Ground-state bootstrap of an anharmonic well in a magnetic field

A spinless particle of unit mass and charge moves in ℝ², with ħ = 1, in a uniform field B = 4 across the plane. H = ½(p − A)² + V, with A = ½B(−y, x) and
  V = (x² + y²) + 0.25(x² + y²)² − 0.5x²y² + 0.5(x³ − 3xy²) − 0.25x.
Bound the ground energy E₀ on both sides.

Bounds, including those on V and trial energies, are rounded outwards (lower ones down, upper ones up). Widths, growth factors and percentages come from the printed numbers.

Expanded,
  H = 0.5p_x² + 0.5p_y² − 2xp_y + 2yp_x + 0.25x⁴ + 0.25y⁴ + 0.5x³ − 1.5xy² + 3x² + 3y² − 0.25x.
Means are averaged over the symmetry y → −y with complex conjugation. The equations of motion are
  i[H, x] = p_x + 2y
  i[H, y] = p_y − 2x
  i[H, p_x] = 2p_y − x³ − 1.5x² + 1.5y² − 6x + 0.25
  i[H, p_y] = −2p_x − y³ + 3xy − 6y
and stationarity gives
  O = y: ⟨p_y⟩ − 2⟨x⟩ = 0
  O = p_x: 2⟨p_y⟩ − ⟨x³⟩ − 1.5⟨x²⟩ + 1.5⟨y²⟩ − 6⟨x⟩ + 0.25 = 0
  O = xy: ⟨xp_y⟩ + ⟨yp_x⟩ − 2⟨x²⟩ + 2⟨y²⟩ = 0
  O = xp_x: ⟨p_x²⟩ + 2⟨xp_y⟩ + 2⟨yp_x⟩ − ⟨x⁴⟩ − 1.5⟨x³⟩ + 1.5⟨xy²⟩ − 6⟨x²⟩ + 0.25⟨x⟩ = 0
  O = yp_y: ⟨p_y²⟩ − 2⟨xp_y⟩ − 2⟨yp_x⟩ − ⟨y⁴⟩ + 3⟨xy²⟩ − 6⟨y²⟩ = 0
No operator lowers the ground energy, so ⟨O†[H, O]⟩ ≥ 0:
  O = x − iy: −⟨xp_y⟩ + ⟨yp_x⟩ + 2⟨x²⟩ + 2⟨y²⟩ + 1 ≥ 0
  O = p_x + ip_y: −2⟨p_x²⟩ − 2⟨p_y²⟩ + ⟨x³p_y⟩ − ⟨y³p_x⟩ + 1.5⟨x²p_y⟩ + 3⟨xyp_x⟩ − 1.5⟨y²p_y⟩ + 6⟨xp_y⟩ − 6⟨yp_x⟩ − 0.25⟨p_y⟩ + 1.5⟨x²⟩ + 1.5⟨y²⟩ + 6 ≥ 0
  O = p_x − ip_y: 2⟨p_x²⟩ + 2⟨p_y²⟩ − ⟨x³p_y⟩ + ⟨y³p_x⟩ − 1.5⟨x²p_y⟩ − 3⟨xyp_x⟩ + 1.5⟨y²p_y⟩ − 6⟨xp_y⟩ + 6⟨yp_x⟩ + 0.25⟨p_y⟩ + 1.5⟨x²⟩ + 1.5⟨y²⟩ + 6 ≥ 0
  O = p_x − ix: −⟨p_x²⟩ + 2⟨xp_y⟩ − 2⟨yp_x⟩ − ⟨x⁴⟩ − 1.5⟨x³⟩ + 1.5⟨xy²⟩ − 4.5⟨x²⟩ + 1.75⟨x⟩ + 3.5 ≥ 0
  O = p_y − iy: −⟨p_y²⟩ + 2⟨xp_y⟩ − 2⟨yp_x⟩ − ⟨y⁴⟩ + 3⟨xy²⟩ − 4.5⟨y²⟩ − 1.5⟨x⟩ + 3.5 ≥ 0
Products of x and p are Weyl-ordered.

The lowest Landau level and V ≥ −0.015, which a sum of squares proves, give E₀ ≥ 1.985. With mixed moments, H equals 2.44 + v†Gv, where the positive pivots of G's Gaussian elimination show that it is a sum of squares:
  v = (p_y, ip_x, y², ixy, x², iy, x, 1), G = [0.5, −0.4025, 0, 0.1154, 0, −1.221, −1, 0; −0.4025, 0.5, −0.1809, 0, 0.1136, 1, 1.249, −0.03124; 0, −0.1809, 0.25, −0.09562, −0.04943, −0.0175, −0.4734, 0.00601; 0.1154, 0, −0.09562, 0.09886, 0.05981, −0.2766, 0.0038, −0.01645; 0, 0.1136, −0.04943, 0.05981, 0.25, 0.011, 0.25, −0.06716; −1.221, 1, −0.0175, −0.2766, 0.011, 2.98798, 2.485, −0.00303; −1, 1.249, −0.4734, 0.0038, 0.25, 2.485, 3.13432, −0.0691; 0, −0.03124, 0.00601, −0.01645, −0.06716, −0.00303, −0.0691, 0.03], pivots ≈ 0.50, 0.18, 0.064, 0.023, 0.11, 0.0040, 0.0063, 0.010
So E₀ ≥ 2.44.

By themselves, squares O†O with O above weight 2 add nothing, since their leading terms can't cancel. They count in the rows that impose both ⟨O†O⟩ ≥ 0 and ⟨O†[H, O]⟩ ≥ 0. The weights are 1 for x and y and 2 for each momentum. The table has the least and greatest ⟨H⟩ that the constraints allow, for all O up to a weight, from exactly checked semidefinite duals. The width between them is relative to E₀ − min V ≈ 2.49.

constraints | free moments | lower | upper | width | seconds
squares only | 16 | 2.453 | none | — | 0.02
both, weight 2 | 13 | 2.453 | 2.68 | 0.091 | 0.04
both, weight 3 | 27 | 2.47865 | 2.4826 | 0.0016 | 0.1
both, weight 4 | 43 | 2.4793744 | 2.479389 | 5.9×10⁻⁶ | 0.4
both, weight 5 | 70 | 2.47937616 | 2.47937617 | 4.0×10⁻⁹ | 2

A trial state with 46 oscillator states a mode gives E₀ ≤ 2.47937617. With constraints left out at weight 3, each bound's distance from the opposite end of the best interval, [2.47937616, 2.47937617], grows by the factor in brackets:

restriction | lower | upper
momenta appear in no product | 2.4764 (×4.1) | 2.64 (×50)
no O above weight 2 mixes variables | 2.47838 (×1.4) | 2.498 (×5.8)
⟨O†[H, O]⟩ ≥ 0 only to weight 2, stationarity kept | 2.453 (×36) | 2.68 (×62)
⟨O†O⟩ only to weight 2 | 2.453 (×36) | 2.567 (×27)

With ⟨H⟩ at most the trial state's energy, the constraints bound other means, beside uncertified values.

mean of | certified at weight 3 | an optimum with squares only
L = xp_y − yp_x | [0.0531, 0.0606] | 0.041
x² + y² | [0.4204, 0.4243] | 0.42
x | [0.1091, 0.1109] | 0.11
x² − y² | [−0.0151, −0.0128] | −0.016
(x² + y²)² | [0.357, 0.370] | 0.19

The trial states (x + iy)ᵐ exp(−(x² + y²)/4v) have energies
  m = 0: 0.25/v + 6v + 1.5v² ≤ 2.510 at v = 0.19
  m = 1: 0.5/v − 2 + 12v + 4.5v² ≤ 3.075 at v = 0.19
At B = 0, weight 3 and a trial state put the ground energy in [1.5183, 1.5205], so the diamagnetic shift is in [0.95887, 0.96108]. Keeping the zero-field state adds B²⟨x² + y²⟩/8 ≈ 1.293, which is 35% above the shift's upper bound. In other fields, at weight 3:

B | E₀ | ⟨xp_y − yp_x⟩
2 | [1.8014, 1.8076] | [0.033, 0.044]
6 | [3.3260, 3.3290] | [0.065, 0.084]
8 | [4.2426, 4.2452] | [0.075, 0.097]